The binding threshold of a sech-type well on the line

(a) A particle on the line has H = −d²/dx² + V with V = gP and P = sech²x − (9/8) sech⁶x (ħ²/2m = 1). Enclose the coupling g* > 0 above which it has a negative level.
(b) As in (a), with P = sech²x − (11/8) sech⁶x.
(c) As in (a), with P = sech²x − (3/2) sech⁶x.

Bounds are rounded outwards (lower ones down, upper ones up). Gaps and percentages come from the rounded numbers as printed.

(a) A lowest bound state would be nodeless, and so lie among even states. Put y = sech²x ∈ (0, 1], so that y′ = −2y tanh x, tanh²x = 1 − y and P = y − 9y³/8. For real W(x), integrating ‖ψ′ + Wψ‖² by parts gives H = A†A + U, with A = d/dx + W and U = V + W′ − W². As A†A ≥ 0, H ≥ inf U, and a number lies under U if the difference can be written with no negative term. If U ≥ 0 at some g, nothing binds there or at any smaller g.

At g = 114, W = 15y tanh x has
  W′ = 45y² − 30y and W² = 225y² − 225y³
  U = 84y − 180y² + 387y³/4 = (387/4)y(y − 40/43)² + 12y/43 ≥ 0
so g* ≥ 114.

At g = 122, W = (18y − 8y²/3) tanh x has
  W′ = −36y + 194y²/3 − 40y³/3 and W² = 324y² − 420y³ + 928y⁴/9 − 64y⁵/9
  U = 86y − 778y²/3 + 3233y³/12 − 928y⁴/9 + 64y⁵/9 = y(1 − y)[(1 − y)[(1 − y)(736/9 − 64y/9) + 11/4] + 25/18] + y/12 ≥ 0
so g* ≥ 122.

Take ψ = φ = sech¹⁵x. Averaging over the normalized φ², ⟨yⁿ⁺¹⟩/⟨yⁿ⟩ = 2(n + 15)/(2n + 31), so ⟨y⟩ = 30/31 and ⟨y³⟩ = 2176/2387. Then
  kinetic = ⟨225 − 225y⟩ = 225 − 6750/31 = 225/31
  potential/g = ⟨y − 9y³/8⟩ = 30/31 − 2448/2387 = −138/2387
so it binds once g > (225/31)/(138/2387) = 5775/46, and g* ≤ 5775/46 < 125.6.

So 122.0 ≤ g* ≤ 125.6, a gap of 2.9% of g* itself. Numerically (uncertified) g* ≈ 124.99. On the same scale the lower bounds 114.0 and 122.0 miss it by 8.8% and 2.4%, and the upper by 0.49%.

(b) Put y = sech²x ∈ (0, 1], so that y′ = −2y tanh x, tanh²x = 1 − y and P = y − 11y³/8.

At g = 11, W = (13y/3) tanh x has
  W′ = 13y² − 26y/3 and W² = 169y²/9 − 169y³/9
  U = 7y/3 − 52y²/9 + 263y³/72 = (263/72)y(y − 208/263)² + 115y/2367 ≥ 0
so g* ≥ 11.

At g = 12, W = (5y − y²/2) tanh x has
  W′ = −10y + 17y² − 5y³/2 and W² = 25y² − 30y³ + 21y⁴/4 − y⁵/4
  U = 2y − 8y² + 11y³ − 21y⁴/4 + y⁵/4 = y(1 − y)[(9/2)(y − 2/3)² + y²(1/2 − y/4)] ≥ 0
so g* ≥ 12.

Take ψ = (1 + 2y)φ with φ = sech²x. Averaging over the normalized φ², ⟨yⁿ⁺¹⟩/⟨yⁿ⟩ = 2(n + 2)/(2n + 5), so ⟨y⟩ = 4/5, ⟨y²⟩ = 24/35, ⟨y³⟩ = 64/105, ⟨y⁴⟩ = 128/231 and ⟨y⁵⟩ = 512/1001. Then
  kinetic = ⟨4 + 28y + 32y² − 64y³⟩ = 4 + 112/5 + 768/35 − 4096/105 = 28/3
  potential/g = ⟨y + 4y² + 21y³/8 − 11y⁴/2 − 11y⁵/2⟩ = 4/5 + 96/35 + 8/5 − 64/21 − 256/91 = −28/39
so it binds once g > (28/3)/(28/39) = 13, and g* ≤ 13.

So 12.00 ≤ g* ≤ 13.00, a gap of 8.1% of g* itself. Numerically (uncertified) g* ≈ 12.295. On the same scale the lower bounds 11.00 and 12.00 miss it by 11% and 2.4%, and the upper by 5.7%.

(c) Put y = sech²x ∈ (0, 1], so that y′ = −2y tanh x, tanh²x = 1 − y and P = y − 3y³/2.

At g = 23/4, W = (23y/8) tanh x has
  W′ = 69y²/8 − 23y/4 and W² = 529y²/64 − 529y³/64
  U = 23y²/64 − 23y³/64 = (23/64)y²(1 − y) ≥ 0
so g* ≥ 23/4.

Take ψ = (1 + 2y)φ with φ = sech x. Averaging over the normalized φ², ⟨yⁿ⁺¹⟩/⟨yⁿ⟩ = 2(n + 1)/(2n + 3), so ⟨y⟩ = 2/3, ⟨y²⟩ = 8/15, ⟨y³⟩ = 16/35, ⟨y⁴⟩ = 128/315 and ⟨y⁵⟩ = 256/693. Then
  kinetic = ⟨1 + 11y + 24y² − 36y³⟩ = 1 + 22/3 + 64/5 − 576/35 = 491/105
  potential/g = ⟨y + 4y² + 5y³/2 − 6y⁴ − 6y⁵⟩ = 2/3 + 32/15 + 8/7 − 256/105 − 512/231 = −274/385
so it binds once g > (491/105)/(274/385) = 5401/822, and g* ≤ 5401/822 < 6.58.

So 5.75 ≤ g* ≤ 6.58, a gap of 14% of g* itself. Numerically (uncertified) g* ≈ 6.000. On the same scale the lower bound misses it by 4.2%, and the upper by 9.7%.